Local energies of the spin-(½, 1) Ising bond-alternating chain with single-ion anisotropy and a field along x

Each cell n ∈ ℤ has spins aₙ and bₙ of lengths ½ and 1 (ħ = 1), and

H = Σₙ [−aᶻₙbᶻₙ − 1.5 bᶻₙaᶻₙ₊₁ + 0.5 (bᶻₙ)² − aˣₙ − bˣₙ].

Bound the ground-state energy per cell, e, by Barta's inequality with Jastrow functions.

Bounds are rounded outwards (lower ones down, upper ones and ⟨H⟩ up), but values after ≈ are rounded to the nearest. Gaps come from the printed bounds.

No off-diagonal element in the z basis is positive. The ground state is then nonnegative, so for any ψ > 0, e is an average of the local energy Hψ/ψ per cell over configurations, and at least its minimum. For spins of length s and z component m, put ψ = φ Π √binomial(2s, s + m). A step from m to m ± 1 then contributes s ∓ m in place of a square root. A pattern lists the sites in the order a₁, b₁, a₂, … and repeats. In patterns, +, 0 and − are m = 1, 0 and −1.

For φ = 1 the local energy is −2.25 on ↑+, −1.5 on ↑0, 0.25 on ↑− and −1.875 on ↑+↑0, and a search of all patterns finds nothing lower than −2.25.

For φ = Πₙ u^((bᶻₙ)²), lowering aᶻₙ multiplies φ by 1; lowering bᶻₙ, by u^(−2bᶻₙ + 1) (with the values before the move).

pattern | local energy | at u = 7/5
↑+ | −1.25 − u⁻¹ | −1.9643
↑0 | −0.5 − u | −1.9000
↑− | 1.25 − u⁻¹ | 0.5357
↑+↑0 | −0.875 − 0.5(u⁻¹ + u) | −1.9321

Each piece of the local energy depends on at most two consecutive spins, so a configuration is a path through overlapping words, and the lowest is a cycle. The table shows a few, including the lowest from a search of them all, the pattern ↑+, so e ≥ −55/28 ≈ −1.9643.

For φ = Πₙ u^(2 (aᶻₙbᶻₙ + bᶻₙaᶻₙ₊₁)) v^((bᶻₙ)²), lowering aᶻₙ multiplies φ by u^(−2bᶻₙ₋₁ − 2bᶻₙ); lowering bᶻₙ, by u^(−2aᶻₙ − 2aᶻₙ₊₁) v^(−2bᶻₙ + 1).

pattern | local energy | at u = 13/10, v = 12/13
↑+ | −0.75 − 0.5u⁻⁴ − u⁻²v⁻¹ | −1.5661
↑0 | −0.5 − 0.5(u⁻²v + u²v) | −1.5531
↑− | 1.75 − u²v⁻¹ − 0.5u⁴ | −1.5089
↑+↑0 | −0.375 − 0.5(u⁻²v⁻¹ + u⁻²) − 0.25(u⁻²v + u²v) | −1.5179

With words of three spins, the search finds no cycle below the pattern ↑+, so e ≥ −1.5661.

A matrix-product state of bond dimension 16 gives e ≤ −1.4439. Each row below optimizes one factor for every product of z components of its type and of even degree. Distances count places in the order above. The factors printed above were simplified, so a row of the same type can do better. A gap is the distance to −1.4439 as a fraction of that bound's depth below the infinite-temperature energy of 1/3.

products | factors | e ≥ | gap | some lowest patterns | ⟨H⟩ in ψ | time
one site | 1 | −1.94301 | 28% | ↑+, ↓0 | −1.098 | 0.01 s
pairs, distance ≤ 1 | 3 | −1.558 | 6.4% | ↑+, ↓+, ↓0 | −1.428 | 0.01 s
pairs, distance ≤ 2 | 5 | −1.493 | 2.8% | ↑+, ↓0, ↓− | −1.4384 | 0.01 s
pairs, distance ≤ 3 | 7 | −1.488 | 2.5% | ↑+, ↓0, ↓− | −1.4393 | 0.04 s
pairs, distance ≤ 4 | 9 | −1.477 | 1.9% | ↑+↑0, ↑+↑+↑0, ↑+↑0↑0 | −1.4424 | 0.09 s
pairs, distance ≤ 5 | 11 | −1.475 | 1.7% | ↑+↑0, ↑+↓+, ↓0↓− | not computed | 0.4 s
degree ≤ 4, distance ≤ 2 | 9 | −1.477 | 1.9% | ↑+, ↑0, ↑+↑0 | −1.4417 | 0.06 s
degree ≤ 4, distance ≤ 3 | 19 | −1.465 | 1.2% | ↑+, ↑0, ↓+ | −1.44326 | 0.4 s

So local energies and that state give −1.465 ≤ e ≤ −1.4439. The lower bound comes from the optimized factors of the row “degree ≤ 4, distance ≤ 3”, by a separate certificate that is not printed. For comparison, locally translation-invariant density matrices on five spins give e ≥ −1.4538 (0.2 s), a gap of 0.0099, which is 2.1 times narrower than the 0.0211 of local energies. Altogether, with those density matrices, −1.4538 ≤ e ≤ −1.4439.